The ground-state spin of Fe₇ as a pair of butterflies sharing a wing tip

All 7 sites are Fe³⁺ (s = 5/2). H = Σ J Sᵢ·Sⱼ over 10 bonds (model values, cm⁻¹):
J = 50 on 1–3, 1–4, 2–3, 2–4, 4–5, 4–6, 5–7, 6–7
J = 10 on 1–2, 5–6
Without diagonalizing, which total spin from 1/2 to 35/2 has the least energy E(S)? M is the total Sᶻ.

Bounds are rounded outwards (lower ones down, upper ones up). Differences and the percentage come from the printed bounds.

Lieb–Mattis fails on the loop 1–2–3–1, with its 3 antiferromagnetic bonds. A best collinear state turns 3, 4, 7 down and frustrates 1–2, 5–6, for an energy −2625 + 2×125 = −2375 and |M| = 5/2.

S(A) sums the spins on the sites A, and a ⊗ b → c gives the sizes of two spins and of their sum. In a coupled state Sᵢ acts as gᵢS(A) (projection theorem), with g = 1 at first. Joining A to B adds the energy K times the product S(A)·S(B), where K = Σ J gᵢgⱼ over the bonds between them:
  Align S(1,2) to 5: g = 1/2, inner bonds 10×6.25 = 62.5.
  Align S(5,6) to 5: g = 1/2, inner bonds 10×6.25 = 62.5.
  S(1,2) with S₃, 5 ⊗ 5/2 → 5/2: product (8.75 − 30 − 8.75)/2 = −15, K = 2×50×(1/2) = 50, energy −750; g scales by (30 − 15)/8.75 = 12/7 and −5/7.
  S(5,6) with S₇, 5 ⊗ 5/2 → 5/2: product (8.75 − 30 − 8.75)/2 = −15, K = 2×50×(1/2) = 50, energy −750; g scales by (30 − 15)/8.75 = 12/7 and −5/7.
  S(1,2,3) with S(5,6,7), 5/2 ⊗ 5/2 → 5: product (30 − 8.75 − 8.75)/2 = 6.25, K = 0, energy 0; g scales by 1/2 and 1/2.
  S(1,2,3,5,6,7) with S₄, 5 ⊗ 5/2 → 5/2: product (8.75 − 30 − 8.75)/2 = −15, K = 4×50×(3/7) = 600/7, energy −9000/7.
So min E ≤ 2×62.5 − 2×750 − 9000/7 = −18625/7, with S = 5/2. A matrix-product state certifies E(5/2) ≤ −2703.6. Any sector with a lower bound above that is out.

Split H − 126M into solvable pieces, whose minima add up to a lower bound. M′ is a piece's own M:
  8 S₃·S(1,2) − 28M′ is least at 5/2 ⊗ 5 → 5/2: 8×(−15) − 28×(5/2) = −190; likewise S₇·S(5,6)
  18 S₄·S(1,2,5,6) is least at 5/2 ⊗ 10 → 15/2: 18×(−27.5) = −495
  5 S(1,2,3)² − 35M′ is least at spin 5/2: 5×8.75 − 35×(5/2) = −43.75; likewise S(5,6,7)²
  32 S(1,2)·S(3,4) − 63M′ is least at 5 ⊗ 5 → 1: 32×(−29) − 63×1 = −991; likewise S(4,7)·S(5,6)
Bonds in several pieces get their full J: 32 + 10 + 8 = 50 on 1–3; 32 + 18 = 50 on 1–4 (and bonds equivalent by symmetry). The pieces' fields total 63 + 35 + 28 = 126 on 1, 2, 3, 5, 6, 7; 2×63 = 126 on 4. Subtract the squares' s(s+1) terms, 262.5. The sum is −2×190 − 495 − 2×43.75 − 2×991 − 262.5 = −3207, so at M = S, E(S) ≥ −3207 + 126S. That reaches −2703.6 at S ≈ 4.00, and excludes S ≥ 9/2.

A moment bound minimizes ⟨H⟩ requiring only ⟨O†O⟩ ≥ 0 for spin polynomials O of a given degree (at degree 3, scalars and vectors on connected sites), and that S² acts as S(S+1) in the moments used. Optimality adds two facts about a sector's lowest state: ⟨[H, Sᵢ·Sⱼ×Sₖ]⟩ = 0, and ⟨[O, [H, O]]⟩ ≥ 0 for O = Σ c Sᵢ·Sⱼ. Certified bounds on E(S) (costs are for S = 5/2), with a dash where one wasn't run:
S | multiplets | degree 1 (7 moments, <0.1 s) ≥ | degree 2 (61, <0.1 s) ≥ | + optimality (61, <0.1 s) ≥ | + degree 3 (182, 0.2 s) ≥ | trial ≤
1/2 | 1050 | −2883.2 | −2361.3 | – | – | –
3/2 | 1974 | −3110.4 | −2533.5 | −2533.1 | −2531.3 | −2531.2
5/2 | 2666 | −3325.1 | −2704.7 | −2704.4 | −2703.7 | −2703.6
7/2 | 3060 | −3222.4 | −2601.9 | −2600.6 | −2595.8 | −2594.7
9/2 | 3150 | −3090.2 | −2466.3 | – | – | –
The spins not listed are already excluded.

Degree 1 removes none; degree 2 removes S = 1/2, 3/2 and 7/2. E(5/2) is enclosed to 0.1 cm⁻¹ (0.0037% of 2703.6). So the ground state has S = 5/2, as the collinear state suggests. The lowest level of another spin lies between −2595.8 + 2703.6 = 107.8 and −2594.7 + 2703.7 = 109 cm⁻¹ higher.

Uncertified mean ⟨Sᶻᵢ⟩ at M = S = 5/2 in the last relaxation (trial state in brackets): 1.93 (1.93) on {1,2,5,6}, −1.71 (−1.71) on {3,7}, −1.79 (−1.79) on {4}. Over all sites they add up to M, apart from rounding.